Making a bootstrap see the offset charge of a loop of three Josephson junctions

Superconducting islands 1 and 2 and the ground, 0, are joined by the junctions 1–0 (area 0.5), 1–2 (area 0.5) and 2–0. A junction of the default area, 1, has capacitance C and Josephson energy 3, in units of e²/2C. H = 4(n − g)ᵀc⁻¹(n − g) + V, where c is the capacitance matrix in units of C, nⱼ = −i ∂/∂φⱼ counts Cooper pairs, with no cut-off, the offset charges are g = (0.5, 0.25), and
  V = −1.5 cos φ₁ − 3 cos φ₂ − 1.5 cos(φ₁ − φ₂).
Bound the ground energy E₀.

Bounds, including those on the charging energy, ε and the shift, are rounded outwards (lower ones down, upper ones up). Gaps and percentages come from the printed numbers.

Here c = [1, −0.5; −0.5, 1.5], so the charging energy at g = 0 is 4.8n₁² + 3.2n₁n₂ + 3.2n₂². With the offsets it is 4.8n₁² + 3.2n₁n₂ + 3.2n₂² − 5.6n₁ − 3.2n₂ + 1.8. With uⱼ = exp(iφⱼ), n − g has the same commutators as n, so squares alone can't prove more than the ground energy at g = 0. But charges are integers, which makes each of these products P nonnegative:
  n₁(n₁ − 1), n₂(n₂ − 1), (n₁ + n₂)(n₁ + n₂ − 1), (n₁ − n₂)(n₁ − n₂ − 1)

Subtracting
  2.1n₁(n₁ − 1)
leaves the charging energy 2.7n₁² + 3.2n₁n₂ + 3.2n₂² − 3.5n₁ − 3.2n₂ + 1.8, which is at least 0.525 for all real n. Its offset can only raise the energy, so E₀ ≥ 0.525 + min ε, where ε is the local energy of any exp F under 2.7n₁² + 3.2n₁n₂ + 3.2n₂² + V. Take
  F = 0.4 cos φ₁ + 0.5 cos φ₂ + 0.4 cos(φ₁ − φ₂)
  ∂₁F = −0.4 sin φ₁ − 0.4 sin(φ₁ − φ₂)
  ∂₂F = −0.5 sin φ₂ + 0.4 sin(φ₁ − φ₂)
  ε = −0.832 − 0.74 cos φ₁ − 1.576 cos φ₂ + 0.216 cos 2φ₁ + 0.32 cos(φ₁ + φ₂) − 0.74 cos(φ₁ − φ₂) + 0.4 cos 2φ₂ + 0.176 cos(2φ₁ − φ₂) + 0.32 cos(φ₁ − 2φ₂) + 0.216 cos(2φ₁ − 2φ₂)
A sum of squares proves ε ≥ −2.77, so E₀ ≥ −2.245. On the charge states (0, 0), (0, 1), (1, −1), (1, 0), (1, 1),
  H = [1.8, −1.5, −0.75, −0.75, 0; −1.5, 1.8, 0, −0.75, −0.75; −0.75, 0, 4.2, −1.5, 0; −0.75, −0.75, −1.5, 1, −1.5; 0, −0.75, 0, −1.5, 4.2],
and the vector (0.7, 0.7, 0.38, 1, 0.38) gives E₀ ≤ −1.17.

Level L imposes ⟨O†O⟩ ≥ 0 on products of up to L of V's exponentials, or up to L − 1 and one charge, and ⟨O†PO⟩ ≥ 0 on products of up to L − 1. The duals are checked exactly. The gap is the distance to the best upper bound, relative to the shift E₀(g) − E₀(0) ≈ 0.275.

L | free moments | lower bound without P | with P | gap | seconds
1 | 20 | −2.43 | −2.26 | 2.5 | 0.03
2 | 98 | −1.9017 | −1.6323 | 0.22 | 0.3
3 | 248 | −1.8535 | −1.5795 | 0.028 | 6

A trial state with all |nⱼ| ≤ 15 gives E₀ ≤ −1.5719. At g = 0, the last bound without P and a similar trial state put E₀(0) in [−1.8535, −1.8466], so the shift lies in [0.2671, 0.2816]. At level 2 the heaviest term with P is about 2.7 O†PO, with P = n₁(n₁ − 1) and O ≈ 1 − 0.1u₁ − 0.1u₁⁻¹ − 0.1u₁u₂⁻¹ − 0.1u₁⁻¹u₂, rounded to tenths and without any smaller terms.

kept at level 2 (selected cases) | lower bound | part of the full gain
no P | −1.9017 | 0%
only ⟨P⟩ ≥ 0 | −1.8109 | 33.7%
only single islands' P | −1.6363 | 98.5%
only P = n₁(n₁ − 1) | −1.6395 | 97.3%
only P = n₂(n₂ − 1) | −1.8816 | 7.5%
only P = (n₁ + n₂)(n₁ + n₂ − 1) | −1.8816 | 7.5%
everything | −1.6323 | 100%

The last optimum without P has ⟨n⟩ = g, and its least ⟨P⟩ is ⟨n₁(n₁ − 1)⟩ = −0.11, which no integer charge allows.

As the first offset varies, with the products P shifted to follow it:

g₁ | E₀, from level 2 and a trial state
0 | [−1.879, −1.812]
0.2 | [−1.790, −1.721]
0.4 | [−1.643, −1.586]
0.6 | [−1.672, −1.612]
0.8 | [−1.833, −1.756]